The dipole polarizability of a well with a hard wall, in two dimensions

One particle moves in the 2D continuum with H = −½∇² + V and V = 12r²/(1 − r²)² − 6/(1 − r²) for r < 1, with a hard wall at r = 1. The positive function ψ = (1 − r²)³ solves Hψ = Eψ with E = 0, and so is the ground state. For W = r cos φ, bound α = 2⟨Wψ|(H − E)⁻¹|Wψ⟩/⟨ψ|ψ⟩ from both sides, using only averages in ψ. Bounds are rounded outwards. Widths are taken from the printed bounds; other table entries, intermediate steps and diagnostics use unrounded values.

As an exception, percentages come from the printed numbers.

The density ψ² has ⟨r²⟩ = 1/8 and ⟨r⁴⟩ = 1/36. With u = rψ′/ψ, ⟨u²⟩ = 12/5, ⟨u²r²⟩ = 9/10 and ⟨u²r⁴⟩ = 2/5, and by parts ⟨2urᵏ⟩ = −(k + 2)⟨rᵏ⟩. The angular factor Y = cos φ has mean square 1/2, and −r²∇²Y = Y.

For a trial response Fψ, the energy above E is ½⟨|∇F|²⟩, so Hylleraas's principle reads α ≥ ⟨4FW − |∇F|²⟩. With F = f(r)Y this is (1/2)⟨4fr − f′² − f²/r²⟩. The best multiple of r gives Kirkwood's α ≥ (1/2)×(1/4)²/2 = 1/64 ≈ 0.01562. Adding r³ gives the matrix [2, 1/2; 1/2, 5/18] and source v = (1/4, 1/18), so f = 3r/22 − r³/22 and α ≥ (1/2)×(25/792) = 25/1584 ≈ 0.015782.

From above, take any flow J that carries the induced charge, −∇·(ψ²J) = 2ψ²W. Then ⟨4FW − |∇F|²⟩ = ⟨|J|² − |J − ∇F|²⟩, so α ≤ ⟨|J|²⟩ (Thomson's principle), with no need for a gap. For J = aY r̂ + br∇Y, any a(r) fixes b = 2r² + ra′ + (1 + 2u)a, and α ≤ (1/2)⟨a² + b²⟩. A purely angular flow gives α ≤ 2⟨r⁴⟩ = 1/18 ≈ 0.05556. For a = c, the bound is (1/2)[1/9 − 2×(3/4)c + Bc²], with B = 4×(12/5) − 2 = 38/5. At c = 15/152 it is α ≤ 203/10944 ≈ 0.01855. Two terms have B = [38/5, 21/10; 21/10, 79/90] and the source 3v, so a = 3/22 − 3r²/22 and α ≤ 25/1584 ≈ 0.015783.

With n terms on each side (powers 1, 3, 5, 7, … in f, and one lower in a):
n | ms | α ≥ | α ≤ | width/α
1 | 0.8 | 0.0156 | 0.0186 | 19%
2 | 2 | 25/1584 | 25/1584 | 0

The bounds meet, so J = ∇F and α is exact. Kirkwood's value, 1/64, is 1.0% too low. Read backwards with the last row, Unsöld's α ≤ 2⟨W²⟩/Δ limits the gap Δ from E to this channel's spectrum to at most 7.920.